The hyperfine ground state of a colour centre with 13 nuclei

A spin 1/2, S₁, has H = Σ A S₁·I (model values, MHz) with 1 × ¹⁴N (I = 1, A = 12), 2 × ¹³C (I = 1/2, A = 10), 2 × ¹³C (I = 1/2, A = 8), 6 × ¹³C (I = 1/2, A = 6) and 2 × ¹³C (I = 1/2, A = 3). Bound the lowest energy E₀.

Bounds are rounded outwards (lower ones down, upper ones up), term by term in the sums for δ. Errors come from the printed bounds.

E₀ is at least the sum of the minima of H's parts, and for spins a ≤ b a dot product lies between −a(b+1) and ab. Nucleus by nucleus, E₀ ≥ −12×(1/2)×(1 + 1) − 2×10×(1/2)×(1/2 + 1) − 2×8×(1/2)×(1/2 + 1) − 6×6×(1/2)×(1/2 + 1) − 2×3×(1/2)×(1/2 + 1) = −70.5.

Call the groups' total spins S₂ to S₆. A star of bonds has no sign problem, so by Perron–Frobenius the ground state has each at its largest size, K = 1 for S₂, 2×1/2 = 1 for S₃, 2×1/2 = 1 for S₄, 6×1/2 = 3 for S₅ and 2×1/2 = 1 for S₆. Lieb–Mattis gives its total spin, S = |1 + 1 + 1 + 3 + 1 − 1/2| = 13/2. The collinear state gives E₀ ≤ −(1/2)×(12×1 + 10×1 + 8×1 + 6×3 + 3×1) = −25.5, and group by group E₀ ≥ −12×(1/2)×(1 + 1) − 10×(1/2)×(1 + 1) − 8×(1/2)×(1 + 1) − 6×(1/2)×(3 + 1) − 3×(1/2)×(1 + 1) = −45.

Slice the couplings into nested layers, each with one coupling to a sum of spins S(…):
  2 S₁·S₂ ≥ −2×(1/2)×(1 + 1) = −2
  2 S₁·S(2,3) ≥ −2×(1/2)×(2 + 1) = −3
  2 S₁·S(2,3,4) ≥ −2×(1/2)×(3 + 1) = −4
  3 S₁·S(2,3,4,5) ≥ −3×(1/2)×(6 + 1) = −10.5
  3 S₁·S(2…6) ≥ −3×(1/2)×(7 + 1) = −12
So E₀ ≥ −31.5.

For spin 1/2 and A > 0 the ground state has every group up and the central spin down, mixed with single flip-flops. Its energy is −ΣAK/2 − δ, where the secular equation reads δ = Σ A²K/(2ΣAK + 2δ − A). Here 2ΣAK = 102 and A²K = 12²×1 = 144, 10²×1 = 100, 8²×1 = 64, 6²×3 = 108, 3²×1 = 9. The right side falls with δ, so upper and lower bounds alternate, starting from half the largest A:
  δ ≤ 6 gives δ ≥ 144/102 + 100/104 + 64/106 + 108/108 + 9/111 ≥ 1.411 + 0.961 + 0.603 + 1 + 0.081 = 4.056
  δ ≥ 4.056 gives δ ≤ 144/98.112 + 100/100.112 + 64/102.112 + 108/104.112 + 9/107.112 ≤ 1.468 + 0.999 + 0.627 + 1.038 + 0.085 = 4.217
  δ ≤ 4.217 gives δ ≥ 144/98.434 + 100/100.434 + 64/102.434 + 108/104.434 + 9/107.434 ≥ 1.4629 + 0.9956 + 0.6247 + 1.0341 + 0.0837 = 4.201
  δ ≥ 4.201 gives δ ≤ 144/98.402 + 100/100.402 + 64/102.402 + 108/104.402 + 9/107.402 ≤ 1.4634 + 0.996 + 0.625 + 1.0345 + 0.0838 = 4.2027
So E₀ ≥ −(102/4 + 4.2027) = −29.7027, and E₀ ≤ −29.701.

From above, couple spins of sizes a and b to c (a ⊗ b → c), step by step. In a coupled state Sᵢ acts as gᵢS(X) (projection theorem), with g = 1 at first. Joining X to Y adds the energy G times the product S(X)·S(Y), where G = Σ A gᵢgⱼ over the bonds between them:
  Align S(2,3,4,5) to 6: g = 1/6 for spin 1 and 1/2 for spin 3.
  S₁ with S(2,3,4,5), 1/2 ⊗ 6 → 11/2: product (35.75 − 0.75 − 42)/2 = −3.5, G = 12×(1/6) + 10×(1/6) + 8×(1/6) + 6×(1/2) = 8, energy −28; g scales by (0.75 − 3.5)/35.75 = −1/13 and 14/13.
  S(1…5) with S₆, 11/2 ⊗ 1 → 13/2: product (48.75 − 35.75 − 2)/2 = 5.5, G = 3×(−1/13) = −3/13, energy −33/26.
So E₀ ≤ −28 − 33/26 = −761/26, with S = 13/2.

Diagonalizing 6 states certifies −29.7026 ≤ E₀ ≤ −29.7025 MHz. Measured from the upper end, and relative to the 4.2025 that it gains below the collinear state, the errors are 971% for nuclei, 364% for groups, 43% for layers, <0.01% for δ's lower bound on E₀ and 10% for the coupled state. At total Sᶻ = 13/2, ⟨Sᶻ⟩ ≈ −0.423 for S₁, 0.973 for S₂, 0.982 for S₃, 0.989 for S₄, 2.982 for S₅ and 0.999 for S₆, which add up to it apart from rounding.